Consistent marginals for the spin-1 XX chain with single-ion anisotropy and a field along z

Each site n ∈ ℤ has a spin Sₙ of length 1 (ħ = 1), and

H = Σₙ [SˣₙSˣₙ₊₁ + SʸₙSʸₙ₊₁ + (Sᶻₙ)² − 2 Sᶻₙ].

Bound the ground-state energy per site, e, by requiring a cluster's density matrix to look translation invariant.

Gaps and percentages come from the printed, rounded numbers.

On S₁S₂S₃, sharing each term equally among its copies gives

K = (1/2) (Sˣ₁Sˣ₂ + Sʸ₁Sʸ₂ + Sˣ₂Sˣ₃ + Sʸ₂Sʸ₃) + (1/3) [(Sᶻ₁)² + (Sᶻ₂)² + (Sᶻ₃)²] − (2/3) (Sᶻ₁ + Sᶻ₂ + Sᶻ₃),

whose translates add up to H. The lowest sectors of K begin at −1.305 for total Sᶻ = 1 (6 states), −(4 + 3√2)/6 ≈ −1.3738 for 2 (3) and −1 for 3 (1). So e ≥ −1.3738 (bounds are verified and rounded outwards). Averaged over translations, the true state has the same reduced density matrix (marginal) on S₁S₂ and S₂S₃, and minimizing ⟨K⟩ under that condition raises the bound to −4/3. To see what matters, each row below requires one more operator to have the same mean on all its copies in the cluster. Each was picked for its gain and simplicity, from up to 13 tried at that step.

operator | copies' means in the previous optimal density matrix | e ≥ | part of the full gain so far
(Sᶻₙ)² | 0.75, 0.50, 0.75 | −1.3345 | 97%
Sᶻₙ | 0.619, 0.599, 0.619 | −4/3 | 100%

The multipliers of these conditions add terms that cancel between translates. Rounded, they give the certificate

K′ = 0.5 (Sˣ₁Sˣ₂ + Sʸ₁Sʸ₂) + 0.5 (Sˣ₂Sˣ₃ + Sʸ₂Sʸ₃) + (1/3) (Sᶻ₁)² + (1/3) (Sᶻ₂)² + (1/3) (Sᶻ₃)² − 0.5 Sᶻ₁ − Sᶻ₂ − 0.5 Sᶻ₃.

On |1, 1, 0⟩, |1, 0, 1⟩, |0, 1, 1⟩ the matrix is [[−5/6, 0.5, 0], [0.5, −1/3, 0.5], [0, 0.5, −5/6]]. The lowest sectors of K′ begin at −1.327 for total Sᶻ = 1, −4/3 for 2 and −1 for 3. So e ≥ −4/3.

On S₁…S₄, equal shares give −1.3471, and equal marginals on S₁S₂S₃ and S₂S₃S₄ give −1.3091.

operator | copies' means in the previous optimal density matrix | e ≥ | part of the full gain so far
(Sₙ·Sₙ₊₁)² | 1.29, 1.78, 1.29 | −1.3093 | 99.5%

Rounded, the multipliers of these conditions give

K″ = (1/3) (Sˣ₁Sˣ₂ + Sʸ₁Sʸ₂) + (1/3) (Sˣ₂Sˣ₃ + Sʸ₂Sʸ₃) + (1/3) (Sˣ₃Sˣ₄ + Sʸ₃Sʸ₄) + 0.25 (Sᶻ₁)² + 0.25 (Sᶻ₂)² + 0.25 (Sᶻ₃)² + 0.25 (Sᶻ₄)² − 0.5 Sᶻ₁ − 0.5 Sᶻ₂ − 0.5 Sᶻ₃ − 0.5 Sᶻ₄ − (1/12) (S₁·S₂)² + (1/6) (S₂·S₃)² − (1/12) (S₃·S₄)².

The lowest sectors of K″ begin at −1.245 for total Sᶻ = 1, −1.3093 for 2 and −1.289 for 3. So e ≥ −1.3093. The full −1.3091 uses all the conditions, in a separate certificate.

Matrix-product states of bond dimension χ give e ≤ −1.253 (χ = 2), −1.260 (χ = 4) and −1.261 (χ = 8 to 32). The best product state found has −1.1833, so the correlation energy is about 0.0777. The table's three lower bounds impose no condition, equal means for the terms of H, and equal marginals. The gap from the third to −1.261 is given relative to the correlation energy.

cluster | states | no condition | terms of H | marginals | gap | time
S₁S₂ | 9 | −1.5 | −1.5 | −1.5 | 308% | 0.4 s
S₁S₂S₃ | 27 | −1.3738 | −4/3 | −4/3 | 93% | 0.06 s
S₁…S₄ | 81 | −1.3471 | −1.3091 | −1.3091 | 62% | 0.1 s
S₁…S₅ | 243 | −1.331 | −1.293 | −1.293 | 41% | 0.3 s

Hence −1.293 ≤ e ≤ −1.261. The lower bound comes from the marginals on S₁…S₅, by a separate certificate that is not printed. On S₁…S₅, operators outside H add nothing to the digits of −1.293.

uncertified mean | optimum on 3 spins | on 5 | trial state
SˣₙSˣₙ₊₁ + SʸₙSʸₙ₊₁ | −0.667 | −0.711 | −0.718
(Sᶻₙ)² | 0.667 | 0.618 | 0.600
Sᶻₙ | 0.667 | 0.600 | 0.572

The optimum has entropy under 0.01 bits on S₁S₂S₃ but 0.92 on S₁S₂, a drop that no translation-invariant state can have. On S₁…S₅ the drop is 1.0 bits.

With coefficient g on O = Sᶻₙ, equal marginals within S₁…S₅ and freshly optimized trial states with χ ≤ 16 give:

g | e ≥ | e ≤ | product state | gap | ⟨O⟩ at the optimum | in the trial state
−0.5 | −0.765 | −0.731 | −0.600 | 26% | 0.182 | 0.136
−1 | −0.868 | −0.836 | −0.714 | 26% | 0.254 | 0.281
−2 | −1.293 | −1.261 | −1.1833 | 41% | 0.600 | 0.572
−3 | −2.000001 | −1.999999 | −2.000000 | too little correlation energy | 0.861 | 1.000
−4 | −3.000001 | −2.999999 | −3.000000 | too little correlation energy | 1.000 | 1.000